An electron in a fourfold-symmetric island with 9 facets

In nm, the crystal is cut out by z ≥ 0, x + y ≤ 6 and x + y + 3z ≤ 21, with their images under x → −x, y → −y and x ↔ y. Bound the lowest eigenvalue λ of the continuum −∇² with hard walls, and the confinement energy 38.1λ/m meV for an effective mass of m = 0.2 electron masses.

Bounds are rounded outwards (lower ones down, upper ones up). Gaps, percentages and energies in meV come from the printed bounds.

facet | copies | corners | area | distance from (0, 0, 7/2) | copies×area/distance
z = 0 | 1 | (0, −6, 0), (6, 0, 0), (0, 6, 0), (−6, 0, 0) | 72 | 7/2 | 144/7
x + y = 6 | 4 | (6, 0, 0), (0, 6, 0), (0, 6, 5), (6, 0, 5) | 30√2 | 3√2 | 40
x + y + 3z = 21 | 4 | (0, 0, 7), (6, 0, 5), (0, 6, 5) | 6√11 | 21√11/22 | 176/7

The volume is 84 + 240 + 84 = 408, and a ball of that volume has a lower level (Faber–Krahn), so λ ≥ 0.4662. A trial state that is constant on scaled copies of the surface gives λ ≤ π²Σ(area/distance)/(3×volume) ≈ π²×85.714/(3×408.00), at most 0.6912.

The section at height z has the area S = 72 for 0 ≤ z ≤ 5 and 882 − 252z + 18z² for 5 ≤ z ≤ 7. By Faber–Krahn in the plane it costs at least V = (2.4048255…)²π/S, so the lowest level of −f″ + Vf is a lower bound. With each slab's least V, integrate −f″ + Vf = 0.476f downwards from f(7) = 0:

down to z | largest S | V ≥ | −f′/f
6.8 | 0.7200 | 25.2 | 6.55
6.4 | 6.480 | 2.80 | 2.21
6 | 18.00 | 1.00 | 1.30
5.6 | 35.28 | 0.514 | 0.865
5.2 | 58.32 | 0.311 | 0.592
4.8 | 72.00 | 0.252 | 0.404
4.4 | 72.00 | 0.252 | 0.269
4 | 72.00 | 0.252 | 0.161
3.6 | 72.00 | 0.252 | 0.066
3.2 | 72.00 | 0.252 | −0.024
2.8 | 72.00 | 0.252 | −0.116
2.4 | 72.00 | 0.252 | −0.216
2 | 72.00 | 0.252 | −0.337
1.6 | 72.00 | 0.252 | −0.495
1.2 | 72.00 | 0.252 | −0.732
0.8 | 72.00 | 0.252 | −1.17
0.4 | 72.00 | 0.252 | −2.39
0 | 72.00 | 0.252 | −80

With no node, λ ≥ 0.476. Among states even under x → −x and y → −y, Liu's Crouzeix–Raviart bound (10964 faces) puts the first two levels above 0.504 and 1.1. Given the second, Lehmann–Goerisch turns each Ritz upper bound into a lower one, here with polynomials on 42 tetrahedra:

degree | functions | lower | upper | gap/upper | time
2 | 52 | 0.531 | 0.562 | 5.5% | 10 ms
3 | 180 | 0.5456 | 0.5467 | 0.20% | 30 ms
4 | 432 | 0.54611 | 0.54624 | 0.024% | 50 ms
6 | 1476 | 0.546174 | 0.546193 | 0.0035% | 0.3 s

With 0.546174 ≤ λ ≤ 0.546193, the energy is 104.046 to 104.050 meV, of which Faber–Krahn proves 85% and the slices 87%. The lowest level that is odd under x → −x lies in [0.97980, 0.98028], by the same method, so it is 82.602 to 82.698 meV higher.